Seven quantum particles joined as a network of 9 bonds: bounds from springs

Seven distinguishable particles of mass 1 move in the three-dimensional continuum at zero total momentum. They are bonded along 13, 23, 25, 34, 36, 45, 46, 56, 67, and H = Σpᵢ²/2mᵢ + Σ_bonds v(r), with ħ = 1. Bound the ground-state energy E for v = −1/r and v = r⁴.

Bounds are rounded outwards (lower ones down, upper ones up), and the constants in their formulas in the safe direction. Percentages come from the printed numbers.

If the kinetic energy is at least Σap², with each p conjugate to its bond, then E is at least the sum of the lowest levels e(a) of ap² + v. The naive split divides each particle's 1/2m equally among its bonds. Any springs kr²/2 on the bonds give a split that wastes nothing: if their ground state has ⟨r²⟩ = (3/2)D on a bond, then a = kD²/2 and p = Σₗ⟨rₗ·r⟩pₗ/⟨r²⟩ (optimized Hall–Post). In the tables D, a and e are rounded down in turn, and sums count each bond of a row. For k = 1 the normal modes' z = ω² solve z⁶ − 18z⁵ + 125z⁴ − 422z³ + 717z² − 572z + 168 = 0, and are 0.740, 1.07, 2.22, 3.58, 4.65, 5.74, so Σω = ΣD ≈ 9.829.
bonds | naive a | D | a
13 | 1/2 + 1/8 = 5/8 | 1.30324 | 0.84921
23 | 1/4 + 1/8 = 3/8 | 1.10641 | 0.61207
25 | 1/4 + 1/6 = 5/12 | 1.13085 | 0.63941
34 | 1/8 + 1/6 = 7/24 | 1.00320 | 0.50320
36 | 1/8 + 1/8 = 1/4 | 0.97483 | 0.47514
45 | 1/6 + 1/6 = 1/3 | 1.02853 | 0.52893
46 | 1/6 + 1/8 = 7/24 | 0.97545 | 0.47575
56 | 1/6 + 1/8 = 7/24 | 1.00278 | 0.50278
67 | 1/8 + 1/2 = 5/8 | 1.30366 | 0.84976

For v = −1/r, scaling gives e(a) = −0.25/a. The best springs obey k ∝ 1/D^(3/2), solved by iteration (0.06 s) and rounded.
bond | naive e | e at k = 1 | tuned k | D | a | e
13 | −0.4000 | −0.2944 | 0.28 | 2.3611 | 0.7804 | −0.3204
23 | −0.6667 | −0.4085 | 0.65 | 1.3453 | 0.5881 | −0.4251
25 | −0.6000 | −0.3910 | 0.64 | 1.3666 | 0.5976 | −0.4184
34 | −0.8572 | −0.4969 | 0.92 | 1.0721 | 0.5287 | −0.4729
36 | −1.0000 | −0.5262 | 0.94 | 1.0535 | 0.5216 | −0.4793
45 | −0.7500 | −0.4727 | 0.88 | 1.0992 | 0.5316 | −0.4703
46 | −0.8572 | −0.5255 | 1 | 1.0116 | 0.5116 | −0.4887
56 | −0.8572 | −0.4973 | 0.91 | 1.0794 | 0.5301 | −0.4717
67 | −0.4000 | −0.2943 | 0.29 | 2.3139 | 0.7763 | −0.3221
Summing over bonds gives E ≥ −6.3883 (naive), −3.9068 (k = 1) and −3.8689 (tuned k). Parabolas α + 0.0817 kr²/2 that touch v lie above it, so envelope theory gives Σα + (3/2)Σω ≤ −5.1573 + 12.0290 × √0.0817, and E ≤ −1.7190. A Gaussian with variances sD has ⟨H⟩ ≤ 3.0073/s − 6.2843/√s, so E ≤ −3.2830 at s = 0.916. Write it as exp(−ρ²/4s). Any function of this hyperradius ρ sees at most −0.66829∇² − 25.532/ρ in 18 dimensions, the operator that reproduces those terms, so E ≤ −3.3752.
Thus −3.8689 ≤ E ≤ −3.3752. Relative to the best upper bound, the three splits fall short by 89%, 16% and 15%, and the envelope misses by 49%. Tuning the springs closes 7% of the gap left at k = 1.

For v = r⁴, scaling gives e(a) ≥ 3.79967 a^(2/3). The best springs obey k ∝ D, solved by iteration (0.07 s) and rounded.
bond | naive e | e at k = 1 | tuned k | D | a | e
13 | 2.777 | 3.40739 | 1 | 1.31135 | 0.85981 | 3.43569
23 | 1.975 | 2.73913 | 0.89 | 1.17615 | 0.61558 | 2.74959
25 | 2.119 | 2.82010 | 0.91 | 1.19696 | 0.65188 | 2.85665
34 | 1.671 | 2.40384 | 0.83 | 1.09514 | 0.49772 | 2.38635
36 | 1.507 | 2.31362 | 0.81 | 1.06612 | 0.46032 | 2.26526
45 | 1.826 | 2.48510 | 0.85 | 1.11761 | 0.53084 | 2.49108
46 | 1.671 | 2.31560 | 0.82 | 1.07046 | 0.46981 | 2.29629
56 | 1.671 | 2.40250 | 0.83 | 1.09220 | 0.49505 | 2.37781
67 | 2.777 | 3.40886 | 1 | 1.31294 | 0.86190 | 3.44125
Summing over bonds gives E ≥ 17.994 (naive), 24.29614 (k = 1) and 24.29997 (tuned k). Parabolas α + 3.96 kr²/2 that touch v lie below it, so envelope theory gives Σα + (3/2)Σω ≥ −6.909 + 13.900 × √3.96, and E ≥ 20.751. A Gaussian with variances sD has ⟨H⟩ ≤ 3.4752/s + 182.76 s², so E ≤ 24.607 at s = 0.212. Functions of its hyperradius see at most −0.77227∇² + 0.50767 ρ⁴ in 18 dimensions, so E ≤ 24.526.
Thus 24.29997 ≤ E ≤ 24.526. Relative to the best upper bound, the three splits fall short by 27%, 0.94% and 0.92%, and the envelope misses by 15%. Tuning the springs closes 2% of the gap left at k = 1.